From DQ towards DQG, one inequality at a time: hydroxycyclobutadiene (C₄H₄O) with C2–C3 at 1.7 Å, (6e, 6o)

The model geometry is planar Cs, with these bond lengths in Å: C1–C2 1.33; C1–C4 1.55; C2–C3 1.55; C3–C4 1.33; C4–O 1.34; C1–H1 1.07; C2–H2 1.07; C3–H3 1.07; O–H4 0.97. Angles: C4–C1–C2 89°, O–C4–C1 130°, H1–C1–C2 137°, H2–C2–C1 136°, H3–C3–C2 134°, H4–O–C4 110°. Dihedral: H4–O–C4–C1 180°. From there C2–C3 is set to 1.7 Å, with the other exactly given coordinates fixed. H is the Coulomb Hamiltonian of 6 electrons in the 6 natural orbitals of a ¹A′ CASSCF/6-31G solution, with 15 inner orbitals (13 a′, 2 a″) kept full. This finite model is defined by its integrals in double precision, and its lower bounds say nothing about the continuum.

Orbitals (Cs labels; main atomic weights):
1 (a′): σ(C1–C2); C1 2p 39%, C2 2p 28%, C2 2s 19%
2 (a′): σ(C2–C3); C2 2p 41%, C3 2p 41%
3 (a″): π(C1–C2); C1 2p 52%, C2 2p 47%
4 (a″): π*(C1–C2); C2 2p 53%, C1 2p 46%
5 (a′): σ*(C2–C3); C3 2p 37%, C2 2p 34%
6 (a′): σ*(C1–C2); C1 2p 27%, C2 2p 26%, C2 2s 22%

The determinant Φ with occupations |222000⟩ lies at −228.3921 hartree. E is H's lowest singlet eigenvalue, in millihartree (mEh) from there, and −E will be called the correlation energy. Starting from the DQ lower bound, how much does each short violated inequality of type G buy?

Energy bounds are rounded outwards (lower ones down, upper ones up). The gaps and percentages that follow come from the printed numbers.

⟨H⟩ is linear in the one- and two-electron density matrices (the moments), so its minimum under conditions that every state obeys is a lower bound, here certified in interval arithmetic. The minimizing moments are called the optimum. With annihilators a, occupations n = a†a and their total N, ⟨B†B⟩ ≥ 0 for any linear combination B of monomials aa (D), a†a† (Q) or a†a (G). The moments are spin-invariant, and obey the sum rules ⟨X(N − 6)⟩ = ⟨XS_z⟩ = 0 for X = 1 or a†a.

Full CI (95 ¹A′ functions) gives a state Ψ with the leading weights |222000⟩ 0.924, |220200⟩ 0.039, |202020⟩ 0.016, |121101⟩ 0.0089, |211110⟩ 0.0042, |022002⟩ 0.0029 and occupations 1.982, 1.959, 1.905, 0.095, 0.040, 0.019. Ψ proves E ≤ −91.18 and is numerically exact, so a lower bound's gap to that is its own slack. DQ gives E ≥ −347.6, a gap of 281% of the correlation energy, and DQG gives E ≥ −97.47 (6.9%, in 0.08 s). Each step below finds a few monomials that expose a violation in the last optimum, imposes the condition on all their combinations (a small block of its matrix), and minimizes again. Progress is given as a share of the way from DQ to DQG. Moments are uncertified, and those of the DQ optimum include the occupations 1.849, 1.848, 1.848, 0.152, 0.152, 0.151.

Step 1. The optimum violates G on orbitals 1 [σ(C1–C2)], 2 [σ(C2–C3)], 5 [σ*(C2–C3)] and 6 [σ*(C1–C2)]. Take B₁ = a†₅↑a₂↑, B₂ = a†₁↑a₆↑ and B₃ = a†₁↓a₆↓.
rounded mean of | Ψ | DQ
B₁†B₁ = n₂↑(1−n₅↑) = n₂↑ − n₂↑n₅↑ | 0.978 | 0.924
B₂†B₂ = (1−n₁↑)n₆↑ = n₆↑ − n₁↑n₆↑ | 0.008 | 0.076
B₃†B₃ = (1−n₁↓)n₆↓ = n₆↓ − n₁↓n₆↓ | 0.008 | 0.076
B₁†B₂ = a†₂↑a₅↑a†₁↑a₆↑ = −a†₁↑a†₂↑a₆↑a₅↑ | 0.010 | 0.264
B₁†B₃ = a†₂↑a₅↑a†₁↓a₆↓ = −a†₁↓a†₂↑a₆↓a₅↑ | 0.019 | 0.290
B₂†B₃ = a†₆↑a₁↑a†₁↓a₆↓ = −a†₁↓a†₆↑a₆↓a₁↑ | 0.004 | 0.000
For B = B₁ − 2B₂ − 2B₃, the last column gives ⟨B†B⟩ = 0.924 + 4×0.076 + 4×0.076 − 4×0.264 − 4×0.290 + 8×0.000 = −0.684, against 0.958 in Ψ. Then E ≥ −334.0, up by 13.6, and 5.4% of the way.

Step 2. The optimum violates G on orbitals 1 [σ(C1–C2)], 2 [σ(C2–C3)], 3 [π(C1–C2)], 4 [π*(C1–C2)], 5 [σ*(C2–C3)] and 6 [σ*(C1–C2)]. Take B₁ = a†₄↑a₃↑, B₂ = a†₁↑a₆↑ and B₃ = a†₂↑a₅↑.
rounded mean of | Ψ | after step 1
B₁†B₁ = n₃↑(1−n₄↑) = n₃↑ − n₃↑n₄↑ | 0.951 | 0.928
B₂†B₂ = (1−n₁↑)n₆↑ = n₆↑ − n₁↑n₆↑ | 0.008 | 0.071
B₃†B₃ = (1−n₂↑)n₅↑ = n₅↑ − n₂↑n₅↑ | 0.019 | 0.071
B₁†B₂ = a†₃↑a₄↑a†₁↑a₆↑ = −a†₁↑a†₃↑a₆↑a₄↑ | 0.029 | 0.251
B₁†B₃ = a†₃↑a₄↑a†₂↑a₅↑ = −a†₂↑a†₃↑a₅↑a₄↑ | −0.007 | −0.249
B₂†B₃ = a†₆↑a₁↑a†₂↑a₅↑ = −a†₂↑a†₆↑a₅↑a₁↑ | −0.006 | 0.039
For B = B₁ − 2B₂ + 2B₃, the last column gives ⟨B†B⟩ = 0.928 + 4×0.071 + 4×0.071 − 4×0.251 − 4×0.249 − 8×0.039 = −0.816, against 0.963 in Ψ. Then E ≥ −315.6, up by 18.4, and 13% of the way.

Step 3. The optimum violates G on orbitals 2 [σ(C2–C3)], 3 [π(C1–C2)], 4 [π*(C1–C2)] and 5 [σ*(C2–C3)]. Take B₁ = a†₄↓a₃↓, B₂ = a†₃↑a₄↑ and B₃ = a†₂↑a₅↑.
rounded mean of | Ψ | after step 2
B₁†B₁ = n₃↓(1−n₄↓) = n₃↓ − n₃↓n₄↓ | 0.951 | 0.924
B₂†B₂ = (1−n₃↑)n₄↑ = n₄↑ − n₃↑n₄↑ | 0.046 | 0.072
B₃†B₃ = (1−n₂↑)n₅↑ = n₅↑ − n₂↑n₅↑ | 0.019 | 0.067
B₁†B₂ = a†₃↓a₄↓a†₃↑a₄↑ = a†₃↑a†₃↓a₄↓a₄↑ | −0.194 | −0.262
B₁†B₃ = a†₃↓a₄↓a†₂↑a₅↑ = −a†₂↑a†₃↓a₅↑a₄↓ | −0.036 | −0.203
B₂†B₃ = a†₄↑a₃↑a†₂↑a₅↑ = −a†₂↑a†₄↑a₅↑a₃↑ | 0.013 | −0.019
For B = B₁ + 2B₂ + 2B₃, the last column gives ⟨B†B⟩ = 0.924 + 4×0.072 + 4×0.067 − 4×0.262 − 4×0.203 − 8×0.019 = −0.532, against 0.395 in Ψ. Then E ≥ −304.1, up by 11.5, and 17% of the way.

Step 4. The optimum violates G on orbitals 1 [σ(C1–C2)], 3 [π(C1–C2)], 4 [π*(C1–C2)] and 6 [σ*(C1–C2)]. Take B₁ = a†₄↑a₃↑, B₂ = a†₄↓a₃↓ and B₃ = a†₁↑a₆↑.
rounded mean of | Ψ | after step 3
B₁†B₁ = n₃↑(1−n₄↑) = n₃↑ − n₃↑n₄↑ | 0.951 | 0.925
B₂†B₂ = n₃↓(1−n₄↓) = n₃↓ − n₃↓n₄↓ | 0.951 | 0.925
B₃†B₃ = (1−n₁↑)n₆↑ = n₆↑ − n₁↑n₆↑ | 0.008 | 0.063
B₁†B₂ = a†₃↑a₄↑a†₄↓a₃↓ = −a†₃↑a†₄↓a₄↑a₃↓ | 0.004 | 0.001
B₁†B₃ = a†₃↑a₄↑a†₁↑a₆↑ = −a†₁↑a†₃↑a₆↑a₄↑ | 0.029 | 0.215
B₂†B₃ = a†₃↓a₄↓a†₁↑a₆↑ = −a†₁↑a†₃↓a₆↑a₄↓ | 0.055 | 0.266
For B = B₁ + B₂ − 3B₃, the last column gives ⟨B†B⟩ = 0.925 + 0.925 + 9×0.063 + 2×0.001 − 6×0.215 − 6×0.266 = −0.467, against 1.478 in Ψ. Then E ≥ −286.1, up by 18.0, and 25% of the way.

Step 5. The optimum violates G on orbitals 1 [σ(C1–C2)], 3 [π(C1–C2)], 4 [π*(C1–C2)] and 6 [σ*(C1–C2)]. Take B₁ = a†₄↑a₃↑, B₂ = a†₃↓a₄↓ and B₃ = a†₁↑a₆↑.
rounded mean of | Ψ | after step 4
B₁†B₁ = n₃↑(1−n₄↑) = n₃↑ − n₃↑n₄↑ | 0.951 | 0.904
B₂†B₂ = (1−n₃↓)n₄↓ = n₄↓ − n₃↓n₄↓ | 0.046 | 0.096
B₃†B₃ = (1−n₁↑)n₆↑ = n₆↑ − n₁↑n₆↑ | 0.008 | 0.061
B₁†B₂ = a†₃↑a₄↑a†₃↓a₄↓ = a†₃↑a†₃↓a₄↓a₄↑ | −0.194 | −0.245
B₁†B₃ = a†₃↑a₄↑a†₁↑a₆↑ = −a†₁↑a†₃↑a₆↑a₄↑ | 0.029 | 0.163
B₂†B₃ = a†₄↓a₃↓a†₁↑a₆↑ = −a†₁↑a†₄↓a₆↑a₃↓ | −0.008 | 0.036
For B = B₁ + 2B₂ − 2B₃, the last column gives ⟨B†B⟩ = 0.904 + 4×0.096 + 4×0.061 − 4×0.245 − 4×0.163 − 8×0.036 = −0.388, against 0.339 in Ψ. Then E ≥ −281.5, up by 4.6, and 26% of the way.

Step 6. The optimum violates G on orbitals 2 [σ(C2–C3)], 3 [π(C1–C2)], 4 [π*(C1–C2)] and 5 [σ*(C2–C3)]. Take B₁ = a†₃↑a₂↑ and B₂ = a†₄↓a₅↓.
rounded mean of | Ψ | after step 5
B₁†B₁ = n₂↑(1−n₃↑) = n₂↑ − n₂↑n₃↑ | 0.046 | 0.014
B₂†B₂ = (1−n₄↓)n₅↓ = n₅↓ − n₄↓n₅↓ | 0.019 | 0.010
B₁†B₂ = a†₂↑a₃↑a†₄↓a₅↓ = a†₂↑a†₄↓a₅↓a₃↑ | −0.010 | −0.041
In the last column the cross term's size exceeds the Cauchy–Schwarz limit √(0.014×0.010) = 0.012. For B = B₁ + B₂, ⟨B†B⟩ = 0.014 + 0.010 − 2×0.041 = −0.058, against 0.045 in Ψ. Then E ≥ −280.5, up by 1.0, and 27% of the way.

Step 7. The optimum violates G on orbitals 1 [σ(C1–C2)], 2 [σ(C2–C3)], 5 [σ*(C2–C3)] and 6 [σ*(C1–C2)]. Take B₁ = a†₆↓a₁↓, B₂ = a†₂↓a₅↓ and B₃ = a†₁↑a₆↑.
rounded mean of | Ψ | after step 6
B₁†B₁ = n₁↓(1−n₆↓) = n₁↓ − n₁↓n₆↓ | 0.989 | 0.940
B₂†B₂ = (1−n₂↓)n₅↓ = n₅↓ − n₂↓n₅↓ | 0.019 | 0.068
B₃†B₃ = (1−n₁↑)n₆↑ = n₆↑ − n₁↑n₆↑ | 0.008 | 0.059
B₁†B₂ = a†₁↓a₆↓a†₂↓a₅↓ = −a†₁↓a†₂↓a₆↓a₅↓ | 0.010 | 0.171
B₁†B₃ = a†₁↓a₆↓a†₁↑a₆↑ = a†₁↑a†₁↓a₆↓a₆↑ | −0.057 | −0.235
B₂†B₃ = a†₅↓a₂↓a†₁↑a₆↑ = −a†₁↑a†₅↓a₆↑a₂↓ | −0.003 | 0.008
For B = B₁ − 2B₂ + 3B₃, the last column gives ⟨B†B⟩ = 0.940 + 4×0.068 + 9×0.059 − 4×0.171 − 6×0.235 − 12×0.008 = −0.447, against 0.791 in Ψ. Then E ≥ −277.8, up by 2.7, and 28% of the way.

Step 8. The optimum violates G on orbitals 2 [σ(C2–C3)], 3 [π(C1–C2)], 4 [π*(C1–C2)] and 5 [σ*(C2–C3)]. Take B₁ = a†₅↓a₂↓, B₂ = a†₄↓a₃↓ and B₃ = a†₂↑a₅↑.
rounded mean of | Ψ | after step 7
B₁†B₁ = n₂↓(1−n₅↓) = n₂↓ − n₂↓n₅↓ | 0.978 | 0.926
B₂†B₂ = n₃↓(1−n₄↓) = n₃↓ − n₃↓n₄↓ | 0.951 | 0.917
B₃†B₃ = (1−n₂↑)n₅↑ = n₅↑ − n₂↑n₅↑ | 0.019 | 0.072
B₁†B₂ = a†₂↓a₅↓a†₄↓a₃↓ = −a†₂↓a†₄↓a₅↓a₃↓ | 0.013 | 0.010
B₁†B₃ = a†₂↓a₅↓a†₂↑a₅↑ = a†₂↑a†₂↓a₅↓a₅↑ | −0.129 | −0.231
B₂†B₃ = a†₃↓a₄↓a†₂↑a₅↑ = −a†₂↑a†₃↓a₅↑a₄↓ | −0.036 | −0.200
For B = B₁ + B₂ + 4B₃, the last column gives ⟨B†B⟩ = 0.926 + 0.917 + 16×0.072 + 2×0.010 − 8×0.231 − 8×0.200 = −0.433, against 0.939 in Ψ. Then E ≥ −274.3, up by 3.5, and 29% of the way.

Step 9. The optimum violates G on orbitals 2 [σ(C2–C3)], 3 [π(C1–C2)], 4 [π*(C1–C2)] and 5 [σ*(C2–C3)]. Take B₁ = a†₄↑a₃↑, B₂ = a†₃↓a₄↓ and B₃ = a†₂↑a₅↑.
rounded mean of | Ψ | after step 8
B₁†B₁ = n₃↑(1−n₄↑) = n₃↑ − n₃↑n₄↑ | 0.951 | 0.919
B₂†B₂ = (1−n₃↓)n₄↓ = n₄↓ − n₃↓n₄↓ | 0.046 | 0.081
B₃†B₃ = (1−n₂↑)n₅↑ = n₅↑ − n₂↑n₅↑ | 0.019 | 0.072
B₁†B₂ = a†₃↑a₄↑a†₃↓a₄↓ = a†₃↑a†₃↓a₄↓a₄↑ | −0.194 | −0.203
B₁†B₃ = a†₃↑a₄↑a†₂↑a₅↑ = −a†₂↑a†₃↑a₅↑a₄↑ | −0.007 | −0.180
B₂†B₃ = a†₄↓a₃↓a†₂↑a₅↑ = −a†₂↑a†₄↓a₅↑a₃↓ | 0.003 | −0.012
For B = B₁ + 2B₂ + 2B₃, the last column gives ⟨B†B⟩ = 0.919 + 4×0.081 + 4×0.072 − 4×0.203 − 4×0.180 − 8×0.012 = −0.097, against 0.431 in Ψ. Then E ≥ −273.4, up by 0.9, and 30% of the way.

Step 10. The optimum violates G on orbitals 1 [σ(C1–C2)], 2 [σ(C2–C3)], 5 [σ*(C2–C3)] and 6 [σ*(C1–C2)]. Take B₁ = a†₆↓a₁↓, B₂ = a†₂↑a₅↑ and B₃ = a†₁↑a₆↑.
rounded mean of | Ψ | after step 9
B₁†B₁ = n₁↓(1−n₆↓) = n₁↓ − n₁↓n₆↓ | 0.989 | 0.933
B₂†B₂ = (1−n₂↑)n₅↑ = n₅↑ − n₂↑n₅↑ | 0.019 | 0.073
B₃†B₃ = (1−n₁↑)n₆↑ = n₆↑ − n₁↑n₆↑ | 0.008 | 0.066
B₁†B₂ = a†₁↓a₆↓a†₂↑a₅↑ = −a†₁↓a†₂↑a₆↓a₅↑ | 0.019 | 0.200
B₁†B₃ = a†₁↓a₆↓a†₁↑a₆↑ = a†₁↑a†₁↓a₆↓a₆↑ | −0.057 | −0.185
B₂†B₃ = a†₅↑a₂↑a†₁↑a₆↑ = −a†₁↑a†₅↑a₆↑a₂↑ | −0.006 | 0.013
For B = B₁ − 2B₂ + 2B₃, the last column gives ⟨B†B⟩ = 0.933 + 4×0.073 + 4×0.066 − 4×0.200 − 4×0.185 − 8×0.013 = −0.155, against 0.841 in Ψ. Then E ≥ −272.8, up by 0.6, and 30% of the way.

Some later steps, taken in the same way:
step | type | the block's lowest eigenvalue | E ≥ | of the way | gap over −E
15 | G | −0.011 | −267.1 | 32% | 193%
20 | G | −0.0048 | −266.2 | 33% | 192%
30 | G | −0.0037 | −264.7 | 33% | 190%
39 | G | −0.000015 | −264.6 | 33% | 190%

At step 10, withdrawing the block of step 1, 2, 3, 4, 5, 6, 7, 8, 9 or 10 would cost 7.5, under 0.1, 2.6, 12.7, 3.4, under 0.1, 1.3, 4.6, 1.2 or 0.6 mEh. After step 39 the search finds nothing more to add. After step 39, the whole matrix still has an eigenvalue of −0.58 in G.